Exactly solvable pieces for the spin-5/2 Heisenberg model on a bond-depleted simple cubic lattice, J = (1, 1/2, 1)

Spins 5/2 sit on an infinite simple cubic lattice with 1/6 of its bonds removed. Its 3D cell has eight sites (A1 to A8), and A3(0,0,−1) is A3 shifted by (0,0,−1) cells. Each cell's 20 bonds form three symmetry classes:
class 1, J₁ = 1: A1–A3, A1–A3(0,0,−1), A2–A5, A2–A5(0,0,−1), A4–A8, A4–A8(0,−1,0), A6–A7, A6–A7(0,1,0) (making chains)
class 2, J₂ = 1/2: A1–A2, A3–A5, A4–A7, A6–A8 (making dimers)
class 3, J₃ = 1: A1–A4, A1–A6(1,−1,0), A2–A7(1,0,0), A2–A8, A3–A7, A3–A8(1,−1,1), A4–A5(−1,0,−1), A5–A6 (making chains)
H = Σ J Sᵢ·Sⱼ counts each bond once, with ħ = 1. Bound the ground-state energy per site, e.

Decimal bounds are rounded outwards (lower ones down, upper ones up). Gaps and percentages come from the printed numbers.

Let cₖ be the mean of ⟨S·S⟩ over class k. The classes have 1, 1/2 and 1 bonds per site, so e = c₁ + (1/4)c₂ + c₃. An operator inequality on a small piece, averaged over its symmetry copies, constrains c₁, c₂ and c₃ in any state. Minimizing e under such constraints gives a lower bound. A piece's sites are numbered as listed, and a sum of spins shares its letter with its quantum number.

Single bonds allow −35/4 ≤ c₁, c₂, c₃ ≤ 25/4, so e ≥ −315/16, with the optimum c = (−35/4, −35/4, −35/4).

Stars.
(a) On the four-arm star {A1, A3, A4, A3(0,0,−1), A6(1,−1,0)}, K = S₂+S₃+S₄+S₅ and T = S₁+K give S₁·K = (1/2)T(T+1) − (1/2)K(K+1) − 35/8, with minimum −55/2 at (K, T) = (10, 15/2) (next −25 at (9, 13/2), then −45/2 at (8, 11/2)). Its bonds 1–2, 1–4 (class 1) and 1–3, 1–5 (class 3) give 2c₁ + 2c₃ ≥ −55/2, which the last optimum's −35 violates.
(b) On the five-arm star {A1, A2, A3, A4, A3(0,0,−1), A6(1,−1,0)}, K = S₂+…+S₆ and T = S₁+K give S₁·K = (1/2)T(T+1) − (1/2)K(K+1) − 35/8, with minimum −135/4 at (K, T) = (25/2, 10) (next −125/4 at (23/2, 9), then −115/4 at (21/2, 8)). Its bonds 1–3, 1–5 (class 1), 1–2 (class 2) and 1–4, 1–6 (class 3) give 2c₁ + c₂ + 2c₃ ≥ −135/4, which the last optimum's −175/4 violates.
By (a) and (b), e = (1/4)(2c₁ + 2c₃) + (1/4)(2c₁ + c₂ + 2c₃) ≥ −55/8 − 135/16 = −245/16, now at c = (−25/4, −25/4, −15/2).

Complete multipartite pieces.
(c) On the square {A1, A7, A3, A4} (opposite corners first), K = S₁+S₂, L = S₃+S₄ and T = K+L give K·L = (1/2)T(T+1) − (1/2)L(L+1) − (1/2)K(K+1), with minimum −30 at (K, L, T) = (5, 5, 0) (next −29 at (5, 5, 1)). Its bonds 1–3 (class 1), 2–4 (class 2) and 1–4, 2–3 (class 3) give c₁ + c₂ + 2c₃ ≥ −30, which the last optimum's −55/2 satisfies.
They gain nothing, as c = (−25/4, −25/4, −15/2) still satisfies both inequalities kept for these pieces. The other is 2c₁ + 2c₂ ≥ −30, from equal weights on the square {A1, A5, A2, A3} (opposite corners first).

Trial states give upper bounds.
Put A2, A3, A4 and A6 down and A1, A5, A7 and A8 up in every cell. Then 8 of 8, 4 of 4 and 8 of 8 bonds are antiparallel, so c = (−25/4, −25/4, −25/4) and e ≤ −225/16 = −14.0625.
On each antiparallel bond, with i up and j down, now apply exp(−2iθ SˣᵢSʸⱼ), and write s = sin θ, u = cos θ. These gates commute, and a partner of spin S shortens a site's mean spin by u^(2S). Summing 2S over a site's partners gives m = 25. With g = uᵐ⁻¹, a gated bond's ⟨S·S⟩ is multiplied by gᵢgⱼ + s(gᵢ + gⱼ):
  c₁ = −(25/4)u⁴⁸ − (25/2)su²⁴
  c₂ = −(25/4)u⁴⁸ − (25/2)su²⁴
  c₃ = −(25/4)u⁴⁸ − (25/2)su²⁴
At s = 0.04, c ≈ (−6.50485, −6.50485, −6.50485) and e ≤ −14.6359.

Each row keeps the pieces above it, except in the last column. Gaps run from the exact fractions above to the −14.6359 of the gated state, relative to its magnitude.
pieces added | inequalities kept for these pieces (the strongest for each left side) | e ≥ | gap | e ≥ from these and single bonds
single bonds | 6 | −19.6875 | 35% | −19.6875
stars | 13 | −15.3125 | 4.6% | −15.3125
complete multipartite pieces | 2 | −15.3125 | 4.6% | −18.4375
The last column also rests on:
  for complete multipartite pieces, e = (3/4)c₁ + (1/2)c₃ + (1/4)(c₁ + c₂ + 2c₃) ≥ −105/16 − 35/8 − 15/2 = −295/16
Of the inequalities kept in all rows together, eleven aren't printed above, as no bound in the table needs them.

So −15.3125 ≤ e ≤ −14.6359. The gated state leaves slack 1.4806 in (a) and 1.2258 in (b). Multiplied by 1/4 and 1/4, that is 55% and 45% of the gap of 0.6766. With e ≤ −14.6359, single bonds and the lettered inequalities force c₁ ≤ −3.698; c₂ ≤ −3.543; c₃ ≤ −3.698.

Varying J₂ alone needs no new inequality. The bound is then a broken line:
J₂ | optimal c | e ≥
0 to 1 | (−25/4, −25/4, −15/2) | −55/4 − (25/8)J₂
1 to 2 | (−25/4, −35/4, −25/4) | −25/2 − (35/8)J₂